Bounds on ground-state correlations in the Hubbard model on the triangular lattice at n = 1

Spin-½ electrons move on an infinite two-dimensional lattice. The bond vectors, in the lattice basis, are (1,0), (0,1), (1,1). Each site has six bonds.

  H = −Σ_bonds t T_ij + Σ_sites U d_i,

with T_ij = Σ_σ (c†_iσ c_jσ + h.c.), n_i = n_i↑ + n_i↓ and d_i = n_i↑ n_i↓. Here t = 1 and U = 4. There is n = 1 electron per site, and e is the ground-state energy per site. What can be proved about ⟨d(00)⟩ and ⟨T(00,01)⟩ and about other local means, in any ground state averaged over the translations and point symmetries of H? Sites are named by position, so 10 is the site at (1,0).

Bounds and proved ranges are rounded outwards (lower ends down, upper ends up), and a tiny safety margin can shift even round values. Percentages and ratios come from the printed numbers.

Averaging also over spin rotations changes none of the means bounded here. The state's expectation values (moments) have the given density, and obey four more kinds of constraint. Minimizing and maximizing a mean over all symmetric moments that do so is a semidefinite program, whose dual certifies the range.

Positivity: ⟨O†O⟩ ≥ 0 for every O on one bond, and for all linear combinations of the following. Operators are taken from windows: those of radius 0 to 3, counted in bonds, around the site 00 hold 1, 7, 19 and 37 sites. The largest supplies c_i; b_i. That of radius 1 supplies S_i; {n_i, n_i²}; c_i c_i; c†_i c_j; c_i c_j; ñ_i c_j; S_i c_j; c†_i c_j c_j; S_i S_j; S_i c_l. Here a pair i, j is a bond; l is two bonds from i; ñ_i = n_i − 1; b_iσ = (2n_i,−σ − 1)c_iσ; S is the spin. Adjoints and all spin components are included. Positivity is also imposed for all O on the sites 00 01 10 11. These involve 706 moments and give e ≥ −1.276.

Energy: a ground state lies below every trial state. Uncorrelated sites, filled at random so as to minimize just the on-site terms, have energy 0. A Hartree–Fock state with no appreciable local spins and about equal densities on all sites gives e ≤ −0.976. Separate strips holding 5/6 of the bonds, in matrix-product states of bond dimension 50, give e ≤ −0.845. So the moments' energy is held below −0.976.

Stationarity: ⟨[H, O]⟩ = 0 for every number-conserving O. A search among O of low degree gave seven independent equations with no new moments, raising the bound to −1.272. An example follows. We write P_ij = c†_i↑ c†_i↓ c_j↓ c_j↑ + h.c., X_ij = Σ_σ (c†_iσ c_jσ + h.c.) n_i,−σ, Y_ij = Σ_σ (c†_iσ c_jσ + h.c.)(n_i,−σ − n_j,−σ)², S_ij = ½ c†_i σ c_j + h.c. (σ being the Pauli matrices) and R_kij = c†_k↑ c†_k↓ (c_i↓ c_j↑ + c_j↓ c_i↑) + h.c.
O = Σ_σ n_i,−σ c†_iσ c_jσ − h.c., with i = 21, j = 11, gives after merging equivalent terms
  4⟨d(11)⟩ − ⟨n(11) n(21)⟩ + 4⟨S(11)·S(21)⟩ + 2⟨P(11,21)⟩ + 2⟨X(11,21)⟩ + 2⟨Y(11,21)⟩ + 2⟨X(12,21)⟩ + ⟨X(01,21)⟩ − ⟨n(11) T(21,22)⟩ + 4⟨S(11)·S(21,22)⟩ + 2⟨R(11,21,22)⟩ − ⟨n(21) T(11,20)⟩ + 4⟨S(21)·S(11,20)⟩ + 2⟨R(21,11,20)⟩ − 0.5⟨n(21) T(11,31)⟩ + 2⟨S(21)·S(11,31)⟩ + ⟨R(21,11,31)⟩ = 0.
Without stationarity, the moments found at the lowest and highest ⟨d(00)⟩ make it −1.24 and 1.03.

Stability: the state is a ground state of H − μN for some chemical potential μ, so ⟨O†[H − μN, O]⟩ ≥ 0. This is imposed for linear combinations of one-site operators from the window of radius 1. Since μ is unknown, they have to conserve N. For Hermitian O it is the sum rule ⟨[O, [H, O]]⟩ ≥ 0:
  O = d(00) gives 6⟨X(00,01)⟩ ≥ 0;
  O = n(00) gives 6⟨T(00,01)⟩ ≥ 0.

The table has the proved ranges as constraints are added, and then as some are weakened again.
constraints | ⟨d(00)⟩ | ⟨T(00,01)⟩ | seconds
single bonds and energy | 0.003 to 0.470 | 0.329 to 2.000 | <0.1
positivity and energy | 0.051 to 0.268 | 0.394 to 0.684 | 14
+ stationarity | 0.088 to 0.249 | 0.443 to 0.670 | 16
+ stability | 0.088 to 0.249 | 0.443 to 0.670 | 14
no energy ceiling | 0.000 to 0.501 | −0.001 to 0.670 | 9
no energy ceiling and no stability | 0.000 to 0.501 | −0.670 to 0.670 | 11
For ⟨d(00)⟩, stationarity narrows the range by 26%. With no ceiling it is 3.1 times as wide. For ⟨T(00,01)⟩, stationarity narrows the range by 22%. With no ceiling it is 3.0 times as wide, and there stability cuts 50% of the range.

With all constraints, the proved ranges are these, beside uncertified values.
mean | bonds apart | proved range | best trial state
⟨d(00)⟩ | 0 | 0.088 to 0.249 | 0.250
⟨T(00,01)⟩ | 1 | 0.443 to 0.670 | 0.659
⟨T(00,20)⟩ | 2 | −0.441 to 0.249 | −0.249
⟨T(01,10)⟩ | 2 | −0.381 to 0.155 | −0.237
⟨S(00)·S(01)⟩ | 1 | −0.171 to 0.077 | −0.041
⟨S(01)·S(10)⟩ | 2 | −0.253 to 0.179 | −0.005
⟨S(00)·S(20)⟩ | 2 | −0.466 to 0.186 | −0.006
⟨n(00) n(01)⟩ | 1 | 0.845 to 1.132 | 0.946
⟨n(00) n(20)⟩ | 2 | 0.642 to 1.349 | 0.992
⟨n(01) n(10)⟩ | 2 | 0.807 to 1.296 | 0.993
⟨P(00,01)⟩ | 1 | −0.051 to 0.154 | 0.054

The sign of the spin correlation is left open for ⟨S(00)·S(01)⟩, ⟨S(01)·S(10)⟩ and ⟨S(00)·S(20)⟩. The best trial state, which need not be stationary or stable, lies outside the range for ⟨d(00)⟩. The energy itself is known to 30% of the 0.976 gained over the uncorrelated sites: −1.272 ≤ e ≤ −0.976.